Deep tunnelling of CD₃ in 1-methylpiperidine

The CD₃ group of 1-methylpiperidine (SMILES CN1CCCCC1), in one puckered conformation, turns about its C–N bond. In cm⁻¹, on 2π-periodic functions,

H = −2.78 d²/dφ² + V, V = 1528(1 − cos 3φ)/2 − 3(1 − cos 6φ)/2.

V was fitted to MP2/def2-TZVP energies along a relaxed scan, and F = 2.78 comes from the reduced moment of inertia; the rounded numbers define H.

The ground state, of energy E₀, has period 2π/3. The lowest level whose state gains a phase exp(2πi/3) over that angle lies higher by δ. Bound δ without subtracting two energies. All claims are about this model, not about experiment.

Bounds on E₀, δ and the integrals M and R are rounded outwards (lower ones down, upper ones up), but the tabulated q± and ψ± to the nearest. Ratios, percentages and bounds on δ come from the printed numbers.

Put θ = 3φ, let ψ be the ground state, and write M = ∫ψ² dθ and R = ∫ψ⁻² dθ over one period. Write the other state as fψ, with f(θ + 2π) = exp(2πi/3)f(θ). Then δ = min 25.02∫ψ²|f′|²/∫ψ²|f|². Over any period f changes by √3|f|, so by Cauchy–Schwarz 3|f|² ≤ R∫ψ²|f′|², and δ ≥ 75.06/(MR). Since 4·3 < 1528, V rises all the way from θ = 0 to π, and ψ falls. Now try f = 1 + (exp(2πi/3) − 1)t, with t(θ) = R⁻¹∫₀^θ ψ⁻². It has |f|² = 1 − 3t(1 − t), and ψ²t ≤ θ/R up to π, so ∫ψ²|f|² ≥ M − 3π²/R and δ ≤ 75.06/(MR − 3π²).

A rough E₀ is enough. With c = cos θ, exp(3.77c) has local energy 405.3932 − 669.6746c + 358.6068c² ≥ 92.7, which is Barta's lower bound. The state cos^14(θ/2) has ⟨c⟩ = 14/15 and energy 25.02·14²/108 + 1528/30 − 3·29/(15·16) ≈ 45.41 + 50.93 − 0.36. So 92.7 ≤ E₀ ≤ 96.

Start at the barrier top with ψ = 1, ψ′ = 0, and follow ψ″ = qψ, q = (V − E₀)/25.02, into the well. By Sturm's comparison a larger q makes ψ larger. On 4 steps of 45°, use q₊ = (max V − 92.7)/25.02 or q₋ = (min V − 96)/25.02, with values of ψ± at each step's end:

θ | V | q₋ | q₊ | ψ₋ | ψ₊
180° to 135° | 1528.0 to 1302.7 | 48.23 | 57.37 | 117 | 192
135° to 90° | 1302.7 to 761.0 | 26.58 | 48.36 | 7870 | 47100
90° to 45° | 761.0 to 222.3 | 5.047 | 26.71 | 74800 | 3200000
45° to 0° | 222.3 to 0.0 | −3.837 | 5.179 | held | 3.09×10⁷

The first entries are cosh(6.945π/4) and cosh(7.574π/4). ψ₋ is held constant from the step on which it would turn down, since the true ψ keeps rising. Integrating exactly, M ≤ 2∫ψ₊² ≤ 3.89×10¹⁴ and R ≤ 2∫ψ₋⁻² ≤ 0.288, which already proves δ ≥ 6.69×10⁻¹³ cm⁻¹. The table refines the steps, and its starred rows use 95.824 ≤ E₀ ≤ 95.825, from 15 plane waves and a Schur complement.

steps | M | R | δ | upper/lower | time
4 | [1.10×10¹⁰, 3.89×10¹⁴] | [0.264, 0.288] | [6.69×10⁻¹³, 2.59×10⁻⁸] | 39000 | <1 ms
20 | [1.43×10¹², 1.20×10¹³] | [0.2641, 0.2656] | [2.35×10⁻¹¹, 1.99×10⁻¹⁰] | 8.5 | 2 ms
100 | [3.30×10¹², 5.38×10¹²] | [0.26430, 0.26477] | [5.26×10⁻¹¹, 8.61×10⁻¹¹] | 1.64 | 7 ms
500 | [3.88×10¹², 4.58×10¹²] | [0.26435, 0.26470] | [6.19×10⁻¹¹, 7.32×10⁻¹¹] | 1.18 | 30 ms
2500 | [4.01×10¹², 4.43×10¹²] | [0.26436, 0.26468] | [6.40×10⁻¹¹, 7.09×10⁻¹¹] | 1.11 | 200 ms
2500* | [4.034×10¹², 4.102×10¹²] | [0.2646575, 0.2646637] | [6.91×10⁻¹¹, 7.04×10⁻¹¹] | 1.019 | 200 ms
20000* | [4.0636×10¹², 4.0721×10¹²] | [0.26466014, 0.26466098] | [6.964×10⁻¹¹, 6.980×10⁻¹¹] | 1.0023 | 1.2 s

At 2500 steps the rough E₀ accounts for 82% of ln(upper/lower). In the end E₀ is known to 0.001 cm⁻¹ and δ to 1.6×10⁻¹³, or 0.23% of itself; subtraction would need both levels to 15 digits (uncertified, it gives 6.9719×10⁻¹¹). Half a tunnelling period of the CD₃ group in 1-methylpiperidine is about 0.24 s. Mathieu's deep-well formula 150.12·√(2/π)·s^(3/4)·exp(−4√s), with s = 1528/25.02 ≈ 61.0711 and the term −3(1 − cos 6φ)/2 ignored, gives 6.95×10⁻¹¹, or 0.998 times the lower bound.

Gaps and ratios use the printed bounds unless stated. Intermediate decimals and uncertified values are each rounded from full precision. The final bounds are the row with 20000 steps, and the worked staircase is the first row.